Combining N-representability conditions on a budget: 7 electrons in 6 orbitals of the methyleneamidogen radical with its C–N bond stretched to 1.85 Å

The methyleneamidogen radical (CH₂N, SMILES C=[N]), with its C–N bond stretched from 1.21 to 1.85 Å. It lies in the yz plane. We keep 7 electrons in 6 localized ROHF/6-31G orbitals of the doublet, and freeze the other 8. Filled in the mean field: 1 = s(N), 2 = σ(C–N), 3 = πx(C–N). Half filled: 4 = py(N). Empty: 5 = πx*(C–N), 6 = σ*(C–N).

H = Σ h_pq E_pq + ½ Σ (pq|rs)(E_pq E_rs − δ_qr E_ps), where E_pq = a_p†a_q + b_p†b_q, and a and b annihilate up and down electrons. Our bounds are for this finite model, defined by these rounded integrals, with h_pq = h_qp, (pq|rs) = (qp|rs) = (rs|pq) and all others zero. All energies are in millihartree.
h11 = −3957, h22 = −3220, h33 = −3210, h44 = −3528, h55 = −2493, h66 = −3230, h12 = −244, h16 = 107, h26 = 522, h35 = 521
(11|11) = 703, (11|22) = 414, (11|33) = 554, (11|44) = 661, (11|55) = 348, (11|66) = 573, (22|22) = 589, (22|33) = 425, (22|44) = 422, (22|55) = 469, (22|66) = 534, (33|33) = 511, (33|44) = 528, (33|55) = 384, (33|66) = 503, (44|44) = 691, (44|55) = 346, (44|66) = 558, (55|55) = 513, (55|66) = 434, (66|66) = 618
(12|12) = 33, (13|13) = 99, (14|14) = 132, (15|15) = 32, (16|16) = 90, (23|23) = 28, (24|24) = 15, (25|25) = 37, (26|26) = 155, (34|34) = 26, (35|35) = 121, (36|36) = 24, (45|45) = 8, (46|46) = 29, (56|56) = 24
(11|12) = −6, (11|16) = 36, (11|26) = −162, (11|35) = −171, (22|12) = 34, (22|16) = −65, (22|26) = 51, (22|35) = 18, (33|12) = 19, (33|16) = −18, (33|26) = −86, (33|35) = −109, (44|12) = 20, (44|16) = −10, (44|26) = −147, (44|35) = −149, (55|12) = 9, (55|16) = −36, (55|26) = 71, (55|35) = 60, (66|12) = 28, (66|16) = −41, (66|26) = −74, (66|35) = −75
(12|16) = −52, (12|26) = −12, (12|35) = −3, (13|15) = −56, (13|23) = 18, (13|25) = 1, (13|36) = −12, (13|56) = 9, (14|24) = 17, (14|46) = −17, (15|23) = −11, (15|25) = −4, (15|36) = 5, (15|56) = −7, (16|26) = −9, (16|35) = −15, (23|25) = 19, (23|36) = −9, (23|56) = 23, (24|46) = −19, (25|36) = 15, (25|56) = 21, (26|35) = 110, (34|45) = −14, (36|56) = −5

What is the best lower bound on the energy E of the lowest doublet that we can find, if the conditions that we add to P, Q and G may cost 1500 in all? The variational 2-RDM (two-electron reduced density matrix) lower bound, or bootstrap, is a semidefinite program. Its unknowns are the one- and two-body moments (expectation values), and it minimizes ⟨H⟩ under conditions that the true state meets. The moments that it finds, the minimizer, need not be those of any state. They can be taken real, and averaged over spin rotations and the changes of orbitals' signs that leave H unchanged. For an open shell, averaging over rotations makes the program smaller but the bound weaker. We start with the sum rules ⟨N⟩ = 7, ⟨E_pq N⟩ = 7⟨E_pq⟩ and ⟨S²⟩ = ¾, and with ⟨O†O⟩ ≥ 0 for every O that removes two electrons (the P condition), adds two (Q) or moves one (G).

For orbital 1, say, α1 = a1†a1, β1 = b1†b1, α1′ = 1 − α1, n1 = E11, m1 = 2 − n1, q1 = n1 − 1, S1 is its spin, and z1, s1 and d1 project on zero, single and double occupation. A configuration lists the number of electrons in each orbital. The upper bound comes from a truncated configuration-interaction (CI) trial state, here CI in the configurations 222100, 221110, 211111, 220120, 212101, 202102, 210121, 200122, 201112, 121111, 122101 and 022102, at −14335.813. Its main configurations, with their weights rounded down, are 222100 59.7%, 221110 19.5%, 211111 7.6%, 220120 6.8%, 212101 3.0%, 202102 1.0%. We build several such states with the help of full CI, which is affordable here, and pick one with a small error. Full CI also guides the search, by showing how much is left to gain. Numbers are computed in floating point unless they are called proved. Proved bounds are rounded outwards. Unproved energies and gains can be off by 1 in their last digit, as we round them so that they add up. Working uses the printed numbers, an expectation value given without working uses the unrounded moments, and a 0 may be a small number rounded.

P, Q and G give −14356.036, which leaves a gap of 20.223. We show a few of the moments, rounded, in units of 10⁻⁴. We mostly pick ones that differ a lot from the trial state's, or that a test below depends on.
moment | meaning | trial state | minimizer
d6 | σ*(C–N) doubly occupied | 204 | 365
z2 | σ(C–N) empty | 194 | 338
m2n6 | holes in σ(C–N) times electrons in σ*(C–N) | 1916 | 2306
S2·S6 | spin correlation of σ(C–N) and σ*(C–N) | −562 | −649
S4·S6 | spin correlation of py(N) and σ*(C–N) | 232 | 391
E62² | a pair from σ(C–N) to σ*(C–N) | −2540 | −2943
E62E53 | electrons from σ(C–N) to σ*(C–N) and from πx(C–N) to πx*(C–N) | −2970 | −3983
Against the trial state, the minimizer changes the terms of H that move no electrons by +11.39. Among the others, it saves most on moving two electrons from σ(C–N) and πx(C–N) to πx*(C–N) and σ*(C–N) (−20.76), then a pair from σ(C–N) to σ*(C–N) (−6.25).

Erdahl's T1 condition is ⟨O†O + OO†⟩ ≥ 0 for any sum O of products of three annihilators. The three-body terms cancel. T2 is like T1, but for products of a creator followed by two annihilators. The negative eigenvalues of the whole T1 matrix, over spin orbitals, add up to −3341 in those units, with most weight on products of the orbitals 246 (16%), 256 (15%), 345 (10%) and 236 (9%). Those of T2 add up to −15951, led by 6†26 (5%), 2†25 (5%), 6†36 (5%) and 6†56 (5%).

To find the numbered tests, we scan thousands of simple inequalities at the minimizer, and pick a few that it breaks, favouring short ones with a large estimated gain.

(1) The spin of py(N) can couple to σ*(C–N) only while that holds one electron, and S4·S6 is −¾ in a singlet and ¼ in a triplet. So S4·S6 ≤ ¼ s6.
⟨¼ s6 − S4·S6⟩ = ¼(970) − 391 = −148.5, which is impossible. The trial state gives 63. Mixing in 148.5/211.5 ≈ 70% of the trial state would repair it, so alone it can close at most that much of the gap.

(2) The spin of σ*(C–N) can't pair fully with σ(C–N) and πx*(C–N) at once. They have spin j ≤ 1, and its product with a spin ½ is at least −(j + 1)/2. So S6·(S2 + S5) ≥ −s6.
⟨s6 + S2·S6 + S5·S6⟩ = 970 + (−649) + (−473) = −152, which is impossible. The trial state gives 229.

(3) W = 3 S2·S6 − 5 S4·S6 vanishes unless σ*(C–N) has an unpaired electron. If only orbital 2 has one too, W ≥ −9/4, and if only 4 has, W ≥ −5/4. If both have, W is −½ in the quartet and −3 or 4 in the doublets. So W ≥ −3 s6.
⟨3 s6 + 3 S2·S6 − 5 S4·S6⟩ = 3(970) + 3(−649) − 5(391) = −992, which is impossible. The trial state gives 691.

(4) This tests the amplitude for moving an electron from σ(C–N) to σ*(C–N) with the T2 operators u = a4†a2a6, v = b4†a2b2 and w = b4†a6b6, writing (u,v) for ⟨u†v + vu†⟩.
(u,u) = ⟨α2α4′α6 + α2′α4α6′⟩ = ⟨¼ m2 + ¼ n6 + ¼ m2q4 − ¼ m2n6 − ¼ q4n6 − ⅓ S2·S4 + ⅓ S2·S6 − ⅓ S4·S6⟩ = ¼(1624) + ¼(1700) + ¼(−10) − ¼(2306) − ¼(−6) − ⅓(−283) + ⅓(−649) − ⅓(391) ≈ 1.2
(v,v) = ⟨α2β2β4′ + α2′β2′β4⟩ = ⟨½ − ½ m2 − ½ q4 + z2 + ½ m2q4⟩ = 5000 − ½(1624) − ½(25) + 338 + ½(−10) = 4508.5
(w,w) = ⟨β4′α6β6 + β4α6′β6′⟩ = ⟨½ + ½ q4 − ½ n6 + d6 − ½ q4n6⟩ = 5000 + ½(25) − ½(1700) + 365 − ½(−6) = 4530.5
(u,v) = ⟨a6†b4†b2a4⟩ = ⟨⅙ E62 + ⅙ E62q4 + ⅓ E42E64⟩ = ⅙(−2739) + ⅙(−28) + ⅓(3389) = 668.5
(u,w) = ⟨−a4†b6†b4a2⟩ = ⟨−⅙ E62 − ⅙ E62q4 − ⅓ E42E64⟩ = −⅙(−2739) − ⅙(−28) − ⅓(3389) = −668.5
(v,w) = ⟨a6†b6†b2a2⟩ = ⟨½ E62²⟩ = ½(−2943) = −1471.5
For O = 9u − v + w, (O,O) = 81(1.2) + 4508.5 + 4530.5 − 18(668.5) + 18(−668.5) − 2(−1471.5) ≈ −11987, which is impossible. The trial state gives 4659.

T2′ extends T2 by letting each of its two squares add its own single annihilators, on any of the same orbitals, to O. Braces limit O to some orbitals. Three sets in braces give the orbitals for each of O's three factors. We can ask that a few orbitals have a positive reduced density matrix, with only the electron numbers and spins that the other orbitals can complete. Its higher moments are new unknowns, shared with any other condition on those orbitals.
A condition's cost is its number of Lagrange multipliers: one for an equation or inequality, and r(r + 1)/2 for each spin block with r rows, which makes 2034 for P, Q and G. Its least eigenvalue is that of its matrix at the current minimizer, in the moments' units, with a row for each distinct product of operators. Its gain is the rise in the bound when we add it and solve again. A density matrix has a row for each allowed state. Higher moments are chosen to make the least eigenvalue as large as possible, even where kept conditions share them.
These are the candidates, each tried on its own. Some come from the tests. The others are of types drawn at random, with any orbitals picked from many choices for a large estimated gain, at this minimizer or at the one with another candidate added.
condition | cost | least eigenvalue | gain
(a) (1) alone | 1 | – | 0.619
(b) T2 on {4}†{2,6}{2,6} | 11 | −251 | 1.702
(c) T2 on {2,6}†{4}{1,2,6} | 99 | −324 | 2.379
(d) density matrices of {1,2,4}, {1,2,6} and {1,4,6} | 312 | −21 | 1.953
(e) T2′ on {2,6}†{2,6}{3,5} | 336 | −181 | 2.595
(f) T2 on {2,4,6}†{3,5}{3,4,5} | 345 | −188 | 2.089
(g) T1 on {2,3,5}{3,4,5}{3,5,6} | 461 | −221 | 5.717
(h) T1 on {2,3,4,5,6} | 875 | −262 | 7.925

Do the gains add? We try some pairs.
conditions | cost | sum of their gains | gain together
(a) and (b) | 12 | 2.321 | 1.702
(a) and (c) | 100 | 2.998 | 2.379
(a) and (f) | 346 | 2.708 | 2.873
(a) and (g) | 462 | 6.336 | 5.717
(b) and (c) | 110 | 4.081 | 2.379
(b) and (e) | 347 | 4.297 | 3.961
(b) and (g) | 472 | 7.419 | 6.429
(b) and (h) | 886 | 9.627 | 7.925
(c) and (g) | 560 | 8.096 | 6.878
(c) and (h) | 974 | 10.304 | 8.051
(d) and (g) | 773 | 7.670 | 7.701
(d) and (h) | 1187 | 9.878 | 9.598
Of these pairs, (c) and (h) overlap most, by 2.253. (a) and (f) help each other most, by 0.165.

These are all the combinations that fit the budget and leave no room for another candidate.
conditions | cost | sum of their gains | gain together
(a), (b), (c), (d), (e) and (f) | 1104 | 11.337 | 8.097
(a), (b), (c), (d), (e) and (g) | 1220 | 14.965 | 9.270
(a), (b), (c), (d), (f) and (g) | 1229 | 14.459 | 8.440
(a), (b), (c), (d) and (h) | 1298 | 14.578 | 9.600
(a), (b), (c), (e), (f) and (g) | 1253 | 15.101 | 7.763
(a), (b), (c), (e) and (h) | 1322 | 15.220 | 8.393
(a), (b), (c), (f) and (h) | 1331 | 14.714 | 8.052
(a), (b), (c), (g) and (h) | 1447 | 18.342 | 8.051
(a), (b), (d), (e), (f) and (g) | 1466 | 14.675 | 9.260
We keep (a), (b), (c), (d) and (h). Adding up the separate gains would have chosen (a), (b), (c), (g) and (h), and lost 1.549.

The gap is now 10.623. What is still wrong with the minimizer?
moment | meaning | trial state | minimizer
m1 | holes in s(N) | 60 | 166
m1n5 | holes in s(N) times electrons in πx*(C–N) | 26 | 161
m1n6 | holes in s(N) times electrons in σ*(C–N) | 79 | 234
S2·S6 | spin correlation of σ(C–N) and σ*(C–N) | −562 | −650
E62E53 | electrons from σ(C–N) to σ*(C–N) and from πx(C–N) to πx*(C–N) | −2970 | −3661
Against the trial state, the minimizer changes the terms of H that move no electrons by +9.77. Among the others, it saves most on moving two electrons from σ(C–N) and πx(C–N) to πx*(C–N) and σ*(C–N) (−13.93), then an electron from σ(C–N) to σ*(C–N) (−4.35).

The negative eigenvalues of T1 add up to −505, led by 256 (22%), 236 (15%), 156 (11%) and 246 (8%). Those of T2 add up to −2988, led by 2†26 (7%), 2†25 (7%), 6†26 (7%) and 6†56 (5%).

(5) An odd number of electrons in s(N), σ(C–N), πx*(C–N) and σ*(C–N) leaves a net spin. With Y = m1 + m2 − n5 − n6 + 1 and T = S1 + S2 + S5 + S6, Y + 2Tz is odd, so its square is at least 1, and averaging over rotations gives 3Y² + 4T² ≥ 3.
⟨Y²⟩ = ⟨1 + 3 m1 + 3 m2 − n5 − n6 + 2 z1 + 2 z2 + 2 d5 + 2 d6 + 2 m1m2 − 2 m1n5 − 2 m1n6 − 2 m2n5 − 2 m2n6 + 2 n5n6⟩ = 7155
⟨T²⟩ = ⟨¾ s1 + ¾ s2 + ¾ s5 + ¾ s6 + 2 S1·S2 + 2 S1·S5 + 2 S1·S6 + 2 S2·S5 + 2 S2·S6 + 2 S5·S6⟩ = 2032
⟨3Y² + 4T² − 3⟩ = 3(7155) + 4(2032) − 30000 = −407, which is impossible. The trial state gives 786.

(6) While σ(C–N) holds one electron, the other orbitals have spin 0 or 1, to make ½ in all. Then S2·S = ½(S² + S2² − (S − S2)²) is ¾ or −¼. So S2·S ≥ −¼ s2.
⟨S2·S⟩ = ⟨¾ s2 + S1·S2 + S2·S3 + S2·S4 + S2·S5 + S2·S6⟩ = ¾(1111) + (−8) + (−389) + (−404) + 216 + (−650) ≈ −402
⟨¼ s2 + S2·S⟩ = ¼(1111) + (−402) ≈ −124, which is impossible. The trial state gives 42.

Leaving out each addition in turn would lose 0.000, 0.000, 0.002, 1.549 and 6.270. So T2 on {4}†{2,6}{2,6}, for one, could now be dropped. For comparison, P, Q and G would leave 9.756 with all of T1 at a cost of 2695, or 4.849 with all of T2′ at a cost of 30201.

For the member of the multiplet with Sz = S, which S₊ annihilates, instead of the average over rotations, P, Q and G alone would cost 5772 and leave an energy gap of 12.392.

For the conditions that we kept, the Lagrange multipliers write H as a constant plus terms with nonnegative expectation values (a sum-of-squares certificate, too long to print). Rounding them and the trial state, checking in exact arithmetic and rounding the result outwards proves −14346.436 ≤ E ≤ −14335.812.
Evaluating the certificate in the trial state shows where the remaining gap is, rounded so as to add up: 0.688 in P, 2.452 in Q, 4.371 in G, 0.081 in T2 on {2,6}†{4}{1,2,6}, 0.884 in the density matrices of {1,2,4}, {1,2,6} and {1,4,6} and 2.147 in T1 on {2,3,4,5,6}. The other conditions have under 0.001 each. Full CI gives −14339.051, so 3.238 of the gap is the trial state's own error.